Sharing out the kinetic energy in BeHeH₃⁸⁺ as a piece of the face-centred cubic lattice

Nuclei 1–5, of charges 2, 1, 1, 1, 4, are fixed at (0,0,1), (0,1,0), (1,0,0), (1,1,1) and (2,2,1), in units of 0.5/√2. An electron in ℝ³, at distances r₁, …, r₅ from them, has H = −½Δ − 2/r₁ − 1/r₂ − 1/r₃ − 1/r₄ − 4/r₅ in atomic units. How well do fragments of fewer than 5 nuclei bound its ground energy E from below?

Bounds are rounded outwards (lower ones down, upper ones up). Gaps, and the percentages of them closed, come from the printed bounds.

The point group Cs makes the sites within {2,3} equivalent. The distances are
site | to 1 | to 2 | to 3 | to 4 | to 5
1 | 0 | 0.5 | 0.5 | 0.5 | 1
2 | 0.5 | 0 | 0.5 | 0.5 | 0.866
4 | 0.5 | 0.5 | 0.5 | 0 | 0.5
5 | 1 | 0.866 | 0.866 | 0.5 | 0

If H is an average of Hamiltonians with charges on fewer sites, E is at least the average of their ground energies, since H's ground state is a trial state for each of these fragments. If each fragment's weight is shared among its images under Cs, it's enough to match the total charges 2 on {1}, 2 on {2,3}, 1 on {4} and 4 on {5}. Single atoms do best with charge 9 each and the weights 2/9, 2/9, 1/9 and 4/9, which gives E ≥ −40.5. For more sites, a search with linear programs picks weights, and charges in steps of 0.5. Pairs are certified in spheroidal coordinates, larger fragments by Birman–Schwinger.

With nearest-neighbour pairs:
−½Δ − 6/r₁ − 6/r₂ (sites 0.5 apart) ≥ −32.80, weight 1/3
−½Δ − 1.5/r₄ − 6/r₅ (sites 0.5 apart) ≥ −21.04, weight 2/3
The charges add up: (1/3)(6) = 2 on {1}; (1/3)(6) = 2 on {2,3}; (2/3)(1.5) = 1 on {4}; (2/3)(6) = 4 on {5}. So E ≥ −(1/3)(32.80) − (2/3)(21.04) ≥ −24.96.

With all pairs:
−½Δ − 4.5/r₁ − 4.5/r₅ (sites 1 apart) ≥ −15.32, weight 4/9
−½Δ − 3.5/r₂ − 4.5/r₄ (sites 0.5 apart) ≥ −17.98, weight 1/9
−½Δ − 4.5/r₂ − 4.5/r₅ (sites 0.866 apart) ≥ −16.32, weight 1/9
−½Δ − 5/r₂ − 5/r₅ ≥ −19.22, weight 2/9
−½Δ − 4.5/r₄ − 3.5/r₅ (sites 0.5 apart) ≥ −17.98, weight 1/9
The charges add up: (4/9)(4.5) = 2 on {1}; (1/9)(3.5) + (1/9)(4.5) + (2/9)(5) = 2 on {2,3}; (1/9)(4.5) + (1/9)(4.5) = 1 on {4}; (4/9)(4.5) + (1/9)(4.5) + (2/9)(5) + (1/9)(3.5) = 4 on {5}. So E ≥ −(4/9)(15.32) − (1/9)(17.98) − (1/9)(16.32) − (2/9)(19.22) − (1/9)(17.98) ≥ −16.89.

With triples:
−½Δ − 2.5/r₁ − 2.5/r₂ − 4/r₅ (sites 0.5, 1, 0.866 apart) ≥ −14.16, weight 1/2
−½Δ − 3/r₁ − 2/r₄ − 4/r₅ (sites 0.5, 1, 0.5 apart) ≥ −15.84, weight 1/4
−½Δ − 3/r₂ − 2/r₄ − 4/r₅ (sites 0.5, 0.866, 0.5 apart) ≥ −16.40, weight 1/4
The charges add up: (1/2)(2.5) + (1/4)(3) = 2 on {1}; (1/2)(2.5) + (1/4)(3) = 2 on {2,3}; (1/4)(2) + (1/4)(2) = 1 on {4}; (1/2)(4) + (1/4)(4) + (1/4)(4) = 4 on {5}. So E ≥ −(1/2)(14.16) − (1/4)(15.84) − (1/4)(16.40) ≥ −15.14.

With quadruples:
−½Δ − 2/r₁ − 2/r₂ − 1/r₄ − 4/r₅ (sites 0.5, 0.5, 1, 0.5, 0.866, 0.5 apart) ≥ −14.93, weight 1
Its images average to H, so E ≥ −14.93.

All 5 nuclei together, with 10 Sturmian shells each, give −14.880 ≤ E ≤ −14.790 in 1.9 s. Gaps are measured from −14.790.
fragments | site sets tried | lower | gap/(−E) | previous gap closed | added time
atoms | 4 | −40.5 | 174% | – | –
nearest-neighbour pairs | 5 | −24.96 | 69% | 60% | 0.7 s
all pairs | 7 | −16.89 | 14% | 79% | 0.2 s
triples | 7 | −15.14 | 2.4% | 83% | 12 s
quadruples | 4 | −14.93 | 0.95% | 60% | 14 s
About 20% of the last gap is slack in the fragments' own floors, judging by uncertified energies.

By weight, the chosen pairs are 0.844 apart, against 0.623 over all 10 pairs. Searching again without one pair and its equivalents takes −16.89 to −22.40 for {1,5}, −19.19 for {2,5}, −17.40 for {4,5} and −16.98 for {2,4}. The pair bound lets each fragment choose its own state, with these uncertified moments:
state | ⟨−½Δ⟩ | ⟨1/r⟩ at 1 | ⟨1/r⟩ at 2,3 | ⟨1/r⟩ at 4 | ⟨1/r⟩ at 5
{1,5}, charges 4.5, 4.5 | 8.84 | 2.68 | – | – | 2.68
{2,4}, charges 3.5, 4.5 | 10.4 | – | 2.81 | 4.13 | –
{2,5}, charges 4.5, 4.5 | 8.90 | – | 2.80 | – | 2.80
{2,5}, charges 5, 5 | 10.9 | – | 3.01 | – | 3.01
{4,5}, charges 4.5, 3.5 | 10.4 | – | – | 4.13 | 2.81
all 5 | 7.3 | 1.33 | 1.47 | 2.40 | 3.54
On average they pay 9.65 of kinetic energy for 26.5 of attraction, where the real state pays 7.3 for 22.1.